Bosons with attraction between neighbours on the breathing pyrochlore lattice at filling 1

Each site of the infinite breathing pyrochlore lattice (up and down tetrahedra share corners) holds any number of bosons, n = b†b. A site has 3 up bonds and 3 down bonds.
H = −Σ_up K_ij − 2 Σ_down K_ij − (2/3) Σ_up n_i n_j − (4/3) Σ_down n_i n_j + Σ u_i, with K_ij = b_i†b_j + h.c. and u = 20n(n − 1).
Bound e, the lowest energy per site at mean density ⟨n⟩ = 1.

Bounds and percentage ranges are rounded outwards (lower ends down, upper ends up). Gaps and other percentages come from the printed numbers.

Anderson's bound writes H as a sum of overlapping cluster Hamiltonians h, each at least its lowest level. Single bonds need no chemical potential here. Each h conserves N = Σ n, so small N can be diagonalized (levels at or near the minimum are rounded down, to certified floors). For the tail of large N, h is bounded by a sum of one-site floors, since ±K_ij ≤ n_i + n_j, and 2n_i n_j ≤ n_i² + n_j².
An up bond has h = −K₁₂ − (2/3)n₁n₂ + (1/9)(u₁ + u₂). On |1, 1⟩, |2, 0⟩ (symmetrized) it is [−2/3, −2; −2, 40/9]. For N = 0…2 the lowest levels are 0, −1, −1.3563. For whole n the floor is (17/9)n² − (29/9)n ≥ 2n − 10/3 on each end, so h ≥ 2N − 20/3, which is at least −0.6667 from N = 3 on.
A down bond has 2 times the h of an up bond.
So e ≥ 3/2 × (−1.3563) + 3/2 × (−2.7126) ≥ −6.104.

For the star of bonds around a site, let h be 0.67u − 7.69n at the centre, plus the mean of 0.09u + 0.6n − 1.5K − n n_centre over its 3 up neighbours, plus the mean of 0.24u − 0.7n − 3K − 2n n_centre over its 3 down neighbours. For N = 0…10 the lowest levels are 0, −8.158, −9.622, −10.752, −11.536, −11.909, −12.117, −12.1409, −11.58, −10.77, −9.735, and none is below −8.435 from there to N = 15. For whole n the floor is 11.9n² − 25.59n ≥ 2n − 15.69 on the centre, (13/30)n² − 0.9n ≥ 2n − 4.8 on each of 3 tips and (19/15)n² − (17/6)n ≥ 2n − 4.6 on each of 3 tips, so h ≥ 2N − 43.89, which is at least −11.89 from N = 16 on. The stars add up to H with u replaced by u − 7.79n, so e ≥ 7.79 − 12.1409 ≥ −4.351.

Trial states bound e from above. The best Gutzwiller product of one-site states that was found has probabilities P(0), P(1), … ≈ 0.068, 0.864, 0.067, 0.001, <0.001, … with |⟨b⟩| = 0.59. From its unrounded amplitudes, on-site energy 2.7484, neighbours' interaction −3 and hopping −3.1731 give e ≤ −3.424. Products of clusters of 2 sites, holding 1/3 of the down bonds, give −3.509. Those of 3 sites, holding 1/6 of the up bonds and 1/2 of the down bonds, give −3.586. Those of 4 sites, holding all the down bonds, give −3.817.

In the table, a cluster's bonds first have equal weights within a class, each with its share of its ends. Then each u, n, K_ij and n_i n_j gets its own weight. The chemical potential is optimized for every entry. Sectors up to the listed N are certified one by one, on symmetric states, which hold the lowest level by Perron–Frobenius. A star's rim is the bonds among its tips. A 4-clique is four mutually bonded sites. Gaps from the reweighted bounds to −3.817 are relative to T = 2.72, the size of the hopping energy in the cluster product.
clusters | sites | N ≤ | states in the largest sector | e ≥ (equal) | e ≥ (reweighted) | gap | seconds
bonds | 2, 2 | 24 | 13 | −6.104 | −6.104 | 84% | 0.1
triangles | 3, 3 | 6 | 7 | −5.285 | −5.285 | 54% | 0.07
4-cliques | 4, 4 | 8 | 15 | −4.874 | −4.874 | 39% | 0.08
stars | 7 | 15 | 3517 | −4.460 | −4.351 | 20% | 2
stars with their rims | 7 | 26 | 43915 | −4.581 | −4.331 | 19% | 48

Once averaged over the lattice's symmetries, a state has the same ⟨n⟩, ⟨u⟩ and ⟨K⟩ throughout each class, and reweighting exploits that. The optimum of the equally weighted stars with their rims has these uncertified averages:
part | averages | its best share of the class's u or K
α: 1 site of degree 6 | ⟨n⟩ = 1.00, ⟨u⟩ = 2.13 | 0.60
β: 3 sites of degree 3 | ⟨n⟩ = 1.00, ⟨u⟩ = 1.68 | 0.07
γ: 3 sites of degree 3 | ⟨n⟩ = 1.00, ⟨u⟩ = 2.07 | 0.33
3 up bonds α–β | ⟨K⟩ = 0.59 | 1.00
3 down bonds α–γ | ⟨K⟩ = 0.81 | 0.83
3 up bonds β–β | ⟨K⟩ = 0.84 | <0.01
3 down bonds γ–γ | ⟨K⟩ = 0.90 | 0.17
After reweighting, ⟨u⟩ = 2.10 on sites, ⟨K⟩ = 0.73 to 0.83 on up bonds and ⟨K⟩ = 0.80 on down bonds. Leaving the weights of n, of u or of the bonds unoptimized gives −4.421, −4.540 or −4.575. With all weights free, also making equivalent sites agree on every P(n) up to n = 4 gives −4.330. At the reweighted optimum (−4.331) the 7-site cluster has N = 7, and P(n) ≈ 0.052, 0.896, 0.051, 0.001, <0.001, … on a site of degree 6, against 0.046, 0.908, 0.046, <0.001, … in the cluster product. Thus −4.330 ≤ e ≤ −3.817, and the Gutzwiller bound is too high by 14% to 34% of T.

With the hopping scaled by s, using reweighted stars:
s | e ≥ | Gutzwiller e ≤ | its largest |⟨b⟩|
1/4 | −3.053 | −3.000 | 0
1/2 | −3.242 | −3.000 | 0
3/4 | −3.645 | −3.000 | 0
5/4 | −5.406 | −4.448 | 0.73
3/2 | −6.758 | −5.790 | 0.80
2 | −10.017 | −8.996 | 0.87
As e is concave in s, the true hopping energy at s = 1 is at least (−6.758 + 3.817)/0.5 = −5.882 and at most (−3.817 + 3.242)/0.5 = −1.15.